A Delsarte–Yudin test of the axes through an eigenspace embedding of the U3(3) graph as a ground state of 1/r⁴ on ℝP¹³

N = 36 undirected axes in ℝ¹⁴ act as classical particles. Two at an angle θ have the distance r = sin θ. The energy E sums 1/r⁴ over all 630 pairs, and E₀ is its minimum. The candidate is the axes through the vertices of the U3(3) graph, which is distance-regular with intersection array {14, 9; 1, 6}, projected on the eigenspace −4 of its adjacency matrix and normalized.

Bounds are rounded outwards (lower ones down, upper ones up). Unlike other decimals, differences from a bound (also as percentages) use its printed value.

A vertex has 14, 21 others at graph distances 1, 2. The eigenvalue equation for the inner products t_i at distance i reads 14t₁ = −4, 1 + 4t₁ + 9t₂ = −4t₁, so they are −2/7, 1/7. Their squares sum to 18/7 over all vertices, which confirms the dimension 36/(18/7) = 14. For axes these inner products are squared.

With t = cos²θ, a pair has f(t) = 1/(1 − t)². The zonal polynomials of ℝP¹³ are P₁ = (14t − 1)/13, P₂ = (96t² − 32t + 1)/65, P₃ = (528t³ − 360t² + 54t − 1)/221, … Decimals are calculated from unrounded values, and then rounded.
t | partners n | f | P₁ | P₂ | P₃
1/49 | 21 | 2401/2304 | −5/91 | 929/156065 | −0.00019642
4/49 | 14 | 2401/2025 | 1/91 | −467/31213 | 0.0058660
So E/N = ½ Σ n f = 19.24181. The candidate's structure factors S_k = 1 + Σ n P_k are S₁ = 0, S₂ = 2916/3185, S₃ = 1.0780, so it's a 1-design. Any configuration's S_k are sums of squares, and for h = Σ c_k P_k,
2E/N = 36c₀ − h(1) + Σ n (f − h) + Σ_(k≥1) c_k S_k.
A bound needs h ≤ f and c₁, c₂, … ≥ 0.

Interpolating f at its own 1/49, 1/49, 4/49, 4/49 gives Newton coefficients 2401/2304, 117649/55296, 3.552341, 5.213533, and h = 1.201416 + 3.366238 P₁ + 4.379802 P₂ + 2.182179 P₃. It proves E₀/N ≥ 16.060, and misses the candidate by (c₂S₂ + c₃S₃)/2 ≈ 3.18.

With S₁ = 0 the 35 partners have the mean t = 11/245, so Jensen's inequality suggests a tangent nearby. At t = 1/20, f = 400/361 and f′ = 16000/6859, so the tangent is h = 55600/48013 + (104000/48013) P₁. The slack f − h = (400/6859)(t − 1/20)²(59 − 40t)/(1 − t)² is nonnegative on [0, 1). Hence E₀/N ≥ (36c₀ − h(1))/2 = (36 × 55600/48013 − 1200/361)/2, and
19.1823 ≤ E₀/N ≤ 19.2419.

These bounds differ by 0.0596, which is 3.0% of the 1.97 saved over random positions. Of the slack, 54.6% comes from t = 1/49 and 45.4% from t = 4/49. The candidate is not a ground state: numerical descent reaches a verified E/N ≤ 19.1991, which is below the candidate's E/N by 0.0427, or 72% of the gap. So 19.1823 ≤ E₀/N ≤ 19.1991.